A quantum dot of six unit cubes in two layers

Layer 1:
· A B
C D ·
E · ·

Layer 2:
· · ·
F · ·
· · ·

Layers are stacked along z, with x to the right and y up the page. Bound the lowest eigenvalue λ of the continuum −∇² in the union of A to F, with ψ = 0 on its surface. Where is the coarse lower bound's slack?

Bounds are rounded outwards (lower ones down, upper ones up). Gaps come from the printed bounds.

Enlarging the dot lowers λ, so the enclosing 3×3×2 box gives λ ≥ π²(1/9 + 1/9 + 1/4) ≥ 4.660. The ball of the same volume 6, with a radius just under 1.1273, lies lower too (Faber–Krahn), so λ ≥ π²/1.1273² ≥ 7.766. Along a wall-to-wall chord of length ℓ, the kinetic energy is at least π²/ℓ² per unit probability. Summed over the axis-parallel chords through a point, 1/ℓ² is 1/4 + 1/4 + 1/4 = 3/4 in C; 1/4 + 1/4 + 1 = 3/2 in A and D; 1/4 + 1 + 1 = 9/4 in B, E and F. So λ ≥ 3π²/4 ≥ 7.402.

A plane section, which costs at least its own lowest level (certified separately), can replace two of the chords. Each cube then pays for its section and for the chord normal to it.

normal | sections and their lower bounds | a cheapest cube | λ ≥
x | CEF 9.58; AD 12.33; B 19.73 | C: 9.58 + π²/4 | 12.04
y | CDF 9.58; AB 12.33; E 19.73 | C: 9.58 + π²/4 | 12.04
z | ABCDE 8.12; F 19.73 | C: 8.12 + π²/4 | 10.58

The inscribed 2×1×1 box AB gives λ ≤ 9π²/4 ≤ 22.21. A better trial state mixes the normalized ground states of four boxes, each extended by zero: u₁ on AD (1×2×1, level 22.21), u₂ on CD (2×1×1, level 22.21), u₃ on CE (1×2×1, level 22.21) and u₄ on CF (1×1×2, level 22.21). Where they overlap, (∫uᵢuⱼ, ∫∇uᵢ·∇uⱼ) is (0.360, 5.34) for u₁u₂, u₂u₃, u₂u₄ and u₃u₄. These are rounded to the safe side, and ψ = 5u₁ + 10u₂ + 9u₃ + 9u₄ has ∫ψ² ≥ 510.92 and ∫|∇ψ|² ≤ 9695.75, so λ ≤ 18.98.

Hersch's method gives each shared face its own number p, and adds p∫ψ² over that face to the energy on one side and −p∫ψ² on the other, which changes nothing in total. Each cube then separates into intervals with these Robin coefficients at their ends (∞ at walls), and λ is at least the lowest cube's level. The table gives each interval's two coefficients and its ground state, with rounded constants and coordinates measured within the cube, and adds up the exact levels, each rounded down.

cube | x ends: ground state | y | z | level ≥
A | (∞, 2.3): sin(2.35x) | (−1.2, ∞): sinh(0.790(1−y)) | (∞, ∞): sin(πz) | 5.50 − 0.63 + 9.86 = 14.73
B | (−2.3, ∞): sinh(2.25(1−x)) | (∞, ∞): sin(πy) | (∞, ∞): sin(πz) | −5.06 + 9.86 + 9.86 = 14.66
C | (∞, 0.8): sin(1.96x) | (2.3, ∞): sin(2.35(1−y)) | (∞, 2.3): sin(2.35z) | 3.83 + 5.50 + 5.50 = 14.83
D | (−0.8, ∞): sin(0.759(1−x)) | (∞, 1.2): sin(2.09y) | (∞, ∞): sin(πz) | 0.57 + 4.37 + 9.86 = 14.80
E | (∞, ∞): sin(πx) | (∞, −2.3): sinh(2.25y) | (∞, ∞): sin(πz) | 9.86 − 5.06 + 9.86 = 14.66
F | (∞, ∞): sin(πx) | (∞, ∞): sin(πy) | (−2.3, ∞): sinh(2.25(1−z)) | 9.86 + 9.86 − 5.06 = 14.66

Hence λ ≥ 14.66, set by B, E and F, which beats the planes' 12.04. Subdividing tightens this. Each row below uses the optimal p on its grid for the lower bound, and Rayleigh–Ritz with piecewise triquadratic functions for the upper one. Graded parts grow as 1:3:5 from both ends.

parts per side | numbers p | functions | lower | upper | gap/upper | time
1 | 5 | 11 | 14.80 | 17.21 | 14% | 7 ms
2 equal | 92 | 207 | 15.55 | 16.90 | 8.0% | 20 ms
4 equal | 944 | 2303 | 16.10 | 16.73 | 3.8% | 0.1 s
4 graded | 944 | 2303 | 16.25 | 16.70 | 2.7% | 0.2 s
6 graded | 3420 | 8591 | 16.44 | 16.67 | 1.4% | 0.9 s

With undivided cubes, the best p makes all 6 levels equal, and their Lagrange multipliers act as probabilities. On the best trial state the 6 inequalities have a total slack of 16.67 − 14.80 ≈ 1.9. The shares, uncertified, are:

cube | multiplier | trial probability | slack
C | 47.2% | 56.6% | 56.5%
D | 24.8% | 21.7% | 27.8%
F | 8.3% | 8.1% | 4.4%
E | 8.3% | 8.0% | 4.3%
A | 9.7% | 5.1% | 6.6%
B | 1.7% | 0.5% | 0.4%